Partition function of an Ising spin glass on the complete bipartite graph K(4,4)

Spins σ = ±1 on sites a to h have H = −ΣJσσ′ over 16 bonds.
J = 1: ag, ah, be, bf, bh, df
J = −1: ae, af, bg, ce, cf, cg, ch, de, dg, dh
Bound ln Z at kT = 2.

Bounds are rounded outwards (lower ones down, upper ones up), and the gaps between them come from the printed numbers.

As a trial state, keep only the tree af, be, bf, ce, ch, dg, dh. Correlations multiply along it, with t = tanh(1/2) = 0.4621, so the other bonds' J⟨σσ⟩ are: ae via fb, t³; ag via fbechd, −t⁷; ah via fbec, −t⁵; bg via echd, −t⁵; bh via ec, t³; cf via eb, t³; cg via hd, t³; de via hc, t³; df via hceb, −t⁵. Gibbs–Bogoliubov adds (5t³ − 3t⁵ − t⁷)/T to 8 ln 2 + 7 ln cosh(1/2), so ln Z ≥ 6.598. Retuning the tree's correlations gives 6.733, with ce moving most, to −0.71.

If a random tree contains each bond with probability ρ, then H is the mean of tree models with couplings J/ρ, and convexity bounds ln Z from above. With the three trees
ae, af, ah, bf, cg, de, dg
ag, bf, bh, ce, cg, de, dh
ag, be, bg, bh, cf, ch, df
equally likely, ln Z ≤ 8 ln 2 + (11/3) ln cosh(3/2) + (10/3) ln cosh(3/4) ≤ 9.543. Over all 4,096 spanning trees, ρ is the effective resistance: 7/16 on every bond. That gives 9.372.

Any n sites can hold Σρ ≤ n − 1, and within that limit the best ρ evens out |J|/ρ. The densest part is the whole graph, with Σ|J| = 16 for seven tree bonds. So ln Z ≤ 8 ln 2 + 7 ln cosh(8/7) ≤ 9.372, whatever the signs.

Splitting Z by the relative signs of some spins merges them into one, which feels the sum of their fields. Each line bounds one branch's ln Z with its own best ρ, after any constant ΣJσσ′/T among the merged spins.
a = c: field −2e − 2f; 7 ln 2 + 6 ln cosh(1) ≤ 7.4548
a = −c: field 2g + 2h; 7 ln 2 + 6 ln cosh(1) ≤ 7.4548
a = c = b: field −e − f − g + h; 6 ln 2 + 5 ln cosh(4/5) ≤ 5.613
a = c = −b: field −3e − 3f + g − h; 6 ln 2 + 2 ln cosh(3/2) + 3 ln cosh(1) ≤ 7.172
a = −c = b: field e + f + g + 3h; 6 ln 2 + ln cosh(3/2) + 4 ln cosh(7/8) ≤ 6.383
a = −c = −b: field −e − f + 3g + h; 6 ln 2 + ln cosh(3/2) + 4 ln cosh(7/8) ≤ 6.383
a = c = b = d: field −2e − 2g; 5 ln 2 + 2 ln cosh(1) ≤ 4.3333
a = c = b = −d: field −2f + 2h; 5 ln 2 + 2 ln cosh(1) ≤ 4.3333
a = c = −b = d: field −4e − 2f − 2h; 5 ln 2 + ln cosh(2) + 2 ln cosh(1) ≤ 5.6584
a = c = −b = −d: field −2e − 4f + 2g; 5 ln 2 + ln cosh(2) + 2 ln cosh(1) ≤ 5.6584
a = −c = b = d: field 2f + 2h; 5 ln 2 + 2 ln cosh(1) ≤ 4.3333
a = −c = b = −d: field 2e + 2g + 4h; 5 ln 2 + ln cosh(2) + 2 ln cosh(1) ≤ 5.6584
a = −c = −b = d: field −2e + 2g; 5 ln 2 + 2 ln cosh(1) ≤ 4.3333
a = −c = −b = −d: field −2f + 4g + 2h; 5 ln 2 + ln cosh(2) + 2 ln cosh(1) ≤ 5.6584
The table sums Z over the branches, giving each its own retuned tree for the lower bound. The spins are picked greedily for the upper bound, in an untimed search. Gaps are relative to ln Z − 8 ln 2, which by enumeration is 1.735.
spins merged | ln Z ≥ | ln Z ≤ | gap | time
ac | 7.061 | 8.148 | 63% | 0.07 s
acb | 7.112 | 7.923 | 47% | 0.1 s
acbd | 7.280 | 7.281 | 0.058% | 0.01 s

Of 36 rings of 4 bonds, 20 are frustrated. Enumeration gives the levels −8 (×16), −4 (×64), 0 (×96), 4 (×64), … and ln Z = 7.280. Bethe's choice ρ = 1 gives 7.467, which the bounds already show to be too high. At other temperatures, without branching, ln Z is bounded as follows.
T | tree ≥ | exact | reweighted ≤
8 | 5.60 | 5.67 | 5.83
4 | 5.78 | 6.03 | 6.64
1 | 10.00 | 10.85 | 16.77
1/2 | 17.55 | 18.77 | 32.70